Slowest relaxation of a stirred mixture of 3 species

N particles react by
2A ⇌ A + C, k = 2 forward, 1 back
2A ⇌ B + C, k = 2 forward, 1 back
A + C ⇌ 2B, k = 1 forward, 2 back
at rates k·nn′/N, or k·n(n − 1)/N for like reactants. Bound the master equation's least nonzero decay rate Δ, over all compositions, as N → ∞.

All bounds are rounded outwards (lower ones down, upper ones up). The percentage width comes from the printed bounds.

Write dp/dt = −Hp/N. Detailed balance holds at A:B:C = 1:1:2, so H is similar to a sum of positive terms hᵢⱼ, one for each pair of particles. Two particles: H = [[8,−1,0,−1], [−4,2,−4,0], [0,−1,4,0], [−4,0,0,1]] on AA,AC,BB,BC; and H = 0 on any other pair. So a pair term has norm at most 9.124.

Upper bounds. The fractions obey a′ = −6a² + 2b² + 2bc, b′ = 2a² + 2ac − 4b² − bc, c′ = 4a² − 2ac + 2b² − bc. Near an equilibrium, linear observables are eigenfunctions up to an error of order 1/√N, so each nonzero eigenvalue x of the linearized dynamics is at least Δ. Among the species present, its matrix is minus the Jacobian. For absent species it is instead minus the rate matrix of one such particle in that background, which counts as lost when a reaction leaves two of them. For example, by composition A:B:C,
0:0:1 has [[2,0,0], [0,1,0], [0,0,0]], x(x − 1)(x − 2) = 0, so Δ ≤ 1.
1:1:2 has [[12,−8,−2], [−8,10,−1], [−4,−2,3]]/4, x(4x² − 25x + 28) = 0, so Δ ≤ (25 − √177)/8 ≤ 1.462.

Lower bounds. H² sums products of pair terms that coincide (≥ 0), share one particle (T) or are disjoint (R ≥ 0). If T + tR ≥ κH for n particles and some fixed t, averaging over the n-subsets of N particles gives T + tR(n − 3)/(N − 3) ≥ κH(N − 2)/(n − 2). For large N the left side is at most H², so Δ ≥ κ/(n − 2). For n = 3, κ is the least generalized eigenvalue away from the zero mode. On the class of connected states on which H acts:
AAA,AAB,AAC,ABB,ABC,ACC,BBB,BBC,BCC: H = [[24,0,−2,0,−1,0,0,0,0], [0,8,0,0,−1,0,0,−2,0], [−12,0,12,−4,0,−2,0,0,−2], [0,0,−2,4,0,0,0,0,0], [−12,−4,0,0,3,0,−12,0,0], [0,0,−4,0,0,4,0,−4,0], [0,0,0,0,−1,0,12,0,0], [0,−4,0,0,0,−2,0,6,0], [0,0,−4,0,0,0,0,0,2]], T = [[396,4,−52,4,−18,4,12,0,4], [12,4,0,0,−1,4,0,−10,0], [−312,0,96,−40,8,−12,0,4,−10], [12,0,−20,4,0,4,0,0,4], [−216,−4,16,0,20,0,−108,0,0], [48,16,−24,16,0,8,0,−16,0], [12,0,0,0,−9,0,96,0,0], [0,−20,4,0,0,−8,0,22,0], [48,0,−20,16,0,0,0,0,2]], 5κ⁸ − 158κ⁷ + 1445κ⁶ − 2843κ⁵ − 15827κ⁴ + 51482κ³ + 16344κ² − 81888κ + 32384 = 0, κ = −3.087
That proves nothing.

Lower bounds on Δ as n grows. Knabe's version uses only the n-particle gap ε and the pair term's norm, and the other columns are κ/(n − 2):
n | largest matrix | gap ε of H ≥ | Knabe (ε − 9.124)/(n − 2) | t = 0 | t = 1 | t = 100 | seconds
3 | 9 | 0.9807 | none | fails (≈ −3.1) | fails (≈ −3.1) | fails (≈ −3.1) | 0.01
4 | 14 | 2.002 | none | fails (≈ −1.8) | fails (≈ −1.5) | fails (≈ −0.11) | 0.01
5 | 20 | 2.951 | none | fails (≈ −1.3) | fails (≈ −0.91) | 0.317 | 0.01
7 | 35 | 4.662 | none | fails (≈ −0.79) | fails (≈ −0.36) | 0.705 | 0.01
10 | 65 | 7.247 | none | fails (≈ −0.45) | 0.0481 | 0.935 | 0.03
15 | 135 | 12.2 | 0.236 | fails (≈ −0.20) | 0.431 | 0.9909 | 0.08
25 | 350 | 22.5 | 0.581 | fails (≈ −0.013) | 0.734 | 0.9961 | 0.6

So 0.9961 ≤ Δ ≤ 1, a width of 0.39% of the upper bound. A worst state (uncertified) at n = 25, t = 100 has mean composition ≈0:4:96%, against 0:0:100% for the best equilibrium above.